A renormalized lower bound for a spin-½ chain with XXZ, ZXX, XZ, ZX and X terms

Each site n ∈ ℤ has a spin ½, with Pauli matrices Xₙ, Yₙ, Zₙ, and

H = Σₙ [XₙXₙ₊₁Zₙ₊₂ + ZₙXₙ₊₁Xₙ₊₂ + 0.5 (XₙZₙ₊₁ + ZₙXₙ₊₁ + Xₙ)].

Bound the ground-state energy per site, e, by consistent marginals that a matrix-product tensor compresses.

Bounds are rounded outwards (lower ones down, upper ones up). Gaps come from the printed numbers.

Take the matrix-product state with A(↑) = [[8, −8], [8, 2]] and A(↓) = [[15, 4], [−4, 1]]. On the entries 11, 12, 22 of a symmetric M, its transfer map M → ΣAMAᵀ is [[289, −8, 80], [4, −49, −12], [80, 24, 5]], with leading eigenvalue 309.98. Contracting with the left and right fixed points [[0.792, −0.002], [−0.002, 0.208]] and [[0.792, 0.002], [0.002, 0.208]] (shown rounded) gives ⟨XₙXₙ₊₁Zₙ₊₂⟩ = −0.4319, ⟨ZₙXₙ₊₁Xₙ₊₂⟩ = −0.4319, ⟨XₙZₙ₊₁⟩ = −0.5570, ⟨ZₙXₙ₊₁⟩ = −0.5570 and ⟨Xₙ⟩ = 0.6212, so e ≤ −1.110. Bond dimension χ = 48 gives e ≤ −1.179. The best product state found has −1.019, which puts the correlation energy at about 0.160. Gaps to −1.179, in brackets below, are fractions of that.

Minimizing the energy over density matrices of a window whose left and right marginals agree gives e ≥ −2.062 on 3 sites (552%), −1.474 on 4 (184%), −1.292 on 5 (71%), −1.262 on 6 (52%) and −1.215 on 7 (23%), the last in 2 s.

Beyond six sites, keep only ω = (1⊗W⊗1)ρ(1⊗W⊗1)ᵀ, of side 4χ², where W sends the inner spins to the product of their matrices: ↑↑ → [[0, −80], [80, −60]], ↑↓ → [[152, 24], [112, 34]], ↓↑ → [[152, −112], [−24, 34]], ↓↓ → [[209, 64], [−64, −15]], and so on. If R and L multiply in one more spin's matrix on the right and on the left, the next length's ω′ ⪰ 0 has tr_right ω′ = (1⊗R)ω(1⊗R)ᵀ and tr_left ω′ = (L⊗1)ω(L⊗1)ᵀ. The true state meets all these conditions whatever the tensor, so each entry below is a lower bound on e. A column ends when it stalls, closes the gap or grows costly.

sites | side of ρ | the tensor above | a χ = 3 tensor with energy −1.143 | a χ = 4 tensor with energy −1.162
8 | 256 | −1.230 (32%), 0.2 s | −1.219 (25%), 0.4 s | −1.215 (23%), 2 s
12 | 4096 | −1.230 (32%), 0.3 s | −1.216 (23%), 1 s | −1.199 (13%), 8 s
16 | 65536 | not run | −1.216 (23%), 2 s | −1.197 (11%), 16 s
24 | 2²⁴ | not run | not run | −1.197 (11%), 31 s

Compression leaves a gap of 0.018 at best in this table, 2.0 times smaller than the 0.036 of seven full sites. A random χ = 2 tensor gives −1.250 (44%) on 12 sites. Altogether −1.197 ≤ e ≤ −1.179. The lower bound comes from the table's entry for 24 sites and χ = 4, and the upper from the state with χ = 48, by separate certificates that are not printed.

uncertified mean | optimum on 24 sites, χ = 4 | a trial state of large χ
XₙXₙ₊₁Zₙ₊₂ | −0.4720 | −0.4582
ZₙXₙ₊₁Xₙ₊₂ | −0.4720 | −0.4582
XₙZₙ₊₁ | −0.3649 | −0.4451
ZₙXₙ₊₁ | −0.3649 | −0.4451
Xₙ | 0.2247 | 0.3644